Second-order bounds on the spin population of C5 in the 2,2′-bithiophene radical cation

The 2,2′-bithiophene radical cation, C₈H₆S₂⁺, has the SMILES c1csc(-c2cccs2)c1 when neutral, whose order numbers its heavy atoms. It is held planar, with these (y, z) in Å and their images under (y, z) → (−y, −z): C1 (0.81, 2.89), C2 (−0.57, 3.08), S3 (−1.43, 1.64), C4 (0.01, 0.70), C6 (−1.15, −1.55). Hydrogens lie on the outer bisectors, with C–H = 1.09 Å. Ĥ is the Coulomb Hamiltonian of 7 of its 11 valence π electrons (78 electrons in all are frozen) in 8 orbitals: π₃² π₄² π₅² π₆¹ of Hartree–Fock (ROHF) in 6-31G, and the 4 virtual π combinations closest to the STO-3G space. Its rounded integrals define a finite-basis problem, not the continuum one. Energies are in Eh, with totals counted from E(ROHF) = −1100.959 Eh. The spin-averaged Fock levels are π₃ −0.544 (20% each on C4 and C5), π₄ −0.536 (24% each on S3 and S9), π₅ −0.528 (22% each on S3 and S9), π₆ −0.336 (17% each on C2 and C8), π₇ −0.043 (18% each on C2 and C8), π₈ 0.078 (18% each on C2 and C8), π₉ 0.154 (23% each on C1 and C7) and π₁₀ 0.204 (19% each on C10 and C6). Percentages are uncertified weights of orbitals on atoms and, below, of vectors in excitations i → a of the ROHF determinant (only the largest are listed).

ψ is the lowest of 1176 ²Bg states (in C₂h), and A is the spin population of C5, n↑ − n↓ on that atom for the largest S_z, averaged over its C₂h images. Operators are projected on these states. Atomic orbitals are the valence STO-3G functions, projected on all valence π orbitals, inactive ones included, and Löwdin-orthogonalized. Enclose ⟨A⟩ in ψ with a width quadratic in the error of the trial states φ: configuration interaction truncated by excitation rank. A sharp floor under the second level may be used. Bounds are rounded outwards. Widths are taken from the printed bounds; other table entries, intermediate steps and diagnostics use unrounded values.

As exceptions, shares of the width and ratios quoted in the text come from the printed numbers. The bound s on the sine of φ's angle to ψ is rounded up.

The one-electron matrix of n↑ has the rounded eigenvalues 0 (×6), 0.302, 0.464. Filling the unrounded ones from either end with 4 up spins and 3 down spins gives A₋ = −0.77 ≤ A ≤ A₊ = 0.77. The second ²Bg level (86% π₄ → π₆), rounded down, is β = 0.049. A verified Cholesky factorization of Ĥ − β plus a rank-one term proves that only ψ lies below it (this step needs the whole matrix, and is not timed below). Let E and a be the means in φ, r = (Ĥ − E)φ, σ = ‖r‖ and f = (A − a)φ. By Temple and Eckart, the sine of φ's angle to ψ is at most s = σ/√(σ² + (β − E)²).

For x ⊥ φ, subtracting [Ĥ, |x⟩⟨φ| − |φ⟩⟨x|] from A leaves ⟨A⟩ unchanged since ψ is an eigenstate (the hypervirial theorem). In φ, the mean becomes a′ = a − 2⟨r, x⟩ and the spread ρ = ‖f − Kx‖, where K is Ĥ − E projected off φ. Splitting ψ along and across φ then puts ⟨A⟩ between a′ ∓ 2sρ + s²(A∓ − a′ ∓ 2σ‖x‖), and solving Kx ≈ f removes the term linear in s.

CISDTQ5 has E = −0.0485 and σ = 0.003793, so s = 0.003793/√(0.003793² + 0.0975²) ≈ 0.0389. It has a = 0.11862, ‖f‖ = 0.2461 and ⟨r, f⟩ = 2.35×10⁻⁷. On f, K has mean 0.31203 and root mean square 0.32883, so the best multiple is x = (0.31203/0.32883²) f = 2.89 f, with ρ = 0.2461×√(1 − (0.31203/0.32883)²) ≈ 0.078. With x minimizing ρ among m vectors f, Kf, …:
m | ms | ρ | ‖x‖ | a′ | 2sρ | lower | upper
0 | – | 0.246 | 0 | 0.11862 | 0.0191 | 0.098 | 0.139
1 | 5 | 0.0776 | 0.710 | 0.11862 | 0.00604 | 0.111 | 0.126
2 | 11 | 0.0354 | 0.819 | 0.11863 | 0.00275 | 0.1145 | 0.1224
4 | 18 | 0.0127 | 0.862 | 0.11862 | 0.000988 | 0.1162 | 0.1207
8 | 28 | 0.00281 | 0.872 | 0.11862 | 0.000219 | 0.1170 | 0.1199
16 | 40 | 0.000129 | 0.874 | 0.11862 | 1.00×10⁻⁵ | 0.1172 | 0.1197

At m = 16 the bounds are 0.11862 − 1.00×10⁻⁵ − 0.00151×(0.889 + 0.0066) and 0.11862 + 1.00×10⁻⁵ + 0.00151×(0.651 + 0.0066). The two terms in ρ are then 0.80% of the width, against 93% at m = 0. The last x is 43% π₆ → π₈, 24% π₃ → π₇ and 24% π₆ → π₁₀, and its largest contributions to a′ − a are 9.5×10⁻⁷ (π₃ π₄² π₅² π₆ → π₇ π₈ π₉² π₁₀²), 5.8×10⁻⁷ (π₃ π₄² π₅² π₆ → π₇² π₈ π₉ π₁₀²) and −5.3×10⁻⁷ (π₃² π₄² π₅² → π₇² π₈² π₉²).

Diagonalization gives 0.1186218, from which these errors are counted. Each row uses the first m within 15% of its best width, and the last column divides its width by 0.0390, the distance from ROHF's 0.1576 to the uncertified true 0.1186 (A₋ or A₊ marks a bound no better than that):
φ | dimension | σ | s | error of a | of the last a′ | width at m = 0 | m used | lower | upper | relative width
ROHF | 1 | 0.193 | 0.970 | 0.039 | −0.0098 | 1.5 | 0 | A₋ | A₊ | 39
CIS | 16 | 0.182 | 0.955 | −0.0040 | −0.0011 | 1.5 | 0 | A₋ | A₊ | 39
CISD | 140 | 0.0553 | 0.502 | 0.0049 | −8.6×10⁻⁶ | 0.90 | 4 | −0.15 | 0.33 | 12
CISDT | 492 | 0.0412 | 0.393 | −0.00022 | −3.4×10⁻⁵ | 0.64 | 4 | −0.05 | 0.25 | 7.7
CISDTQ | 919 | 0.00745 | 0.0763 | 7.8×10⁻⁵ | −6.0×10⁻⁸ | 0.084 | 8 | 0.1129 | 0.1230 | 0.26
CISDTQ5 | 1132 | 0.00379 | 0.0389 | −3.0×10⁻⁶ | −1.8×10⁻⁷ | 0.041 | 16 | 0.1172 | 0.1197 | 0.064
CISDTQ56 | 1174 | 0.000216 | 0.00222 | 2.1×10⁻⁷ | <10⁻⁸ | 0.0023 | 16 | 0.1186170 | 0.1186255 | 0.00022

For ROHF and CIS the commutator gains less than 15%. From CIS to CISDTQ56, s falls 430-fold, the plain width 650-fold and the corrected one 180000-fold. The ROHF value, 0.15762417, is first excluded by CISDTQ, and CISDTQ56 proves that correlation in this space lowers ⟨A⟩ by 0.0389986 to 0.0390072. ⟨A⟩ is positive, as CISDTQ is the first to prove. Of the uncertified shift, −0.0390, changes of spin occupation (chiefly π₃ +0.013, π₆ −0.047, π₇ +0.013, π₉ +0.008 and π₁₀ +0.006) supply −0.0018. The other −0.0372 is off-diagonal, A_pq times the spin density matrix, with its largest terms from π₃–π₇ (2×0.132×(−0.106) ≈ −0.028) and π₆–π₈ (2×0.146×(−0.0381) ≈ −0.011).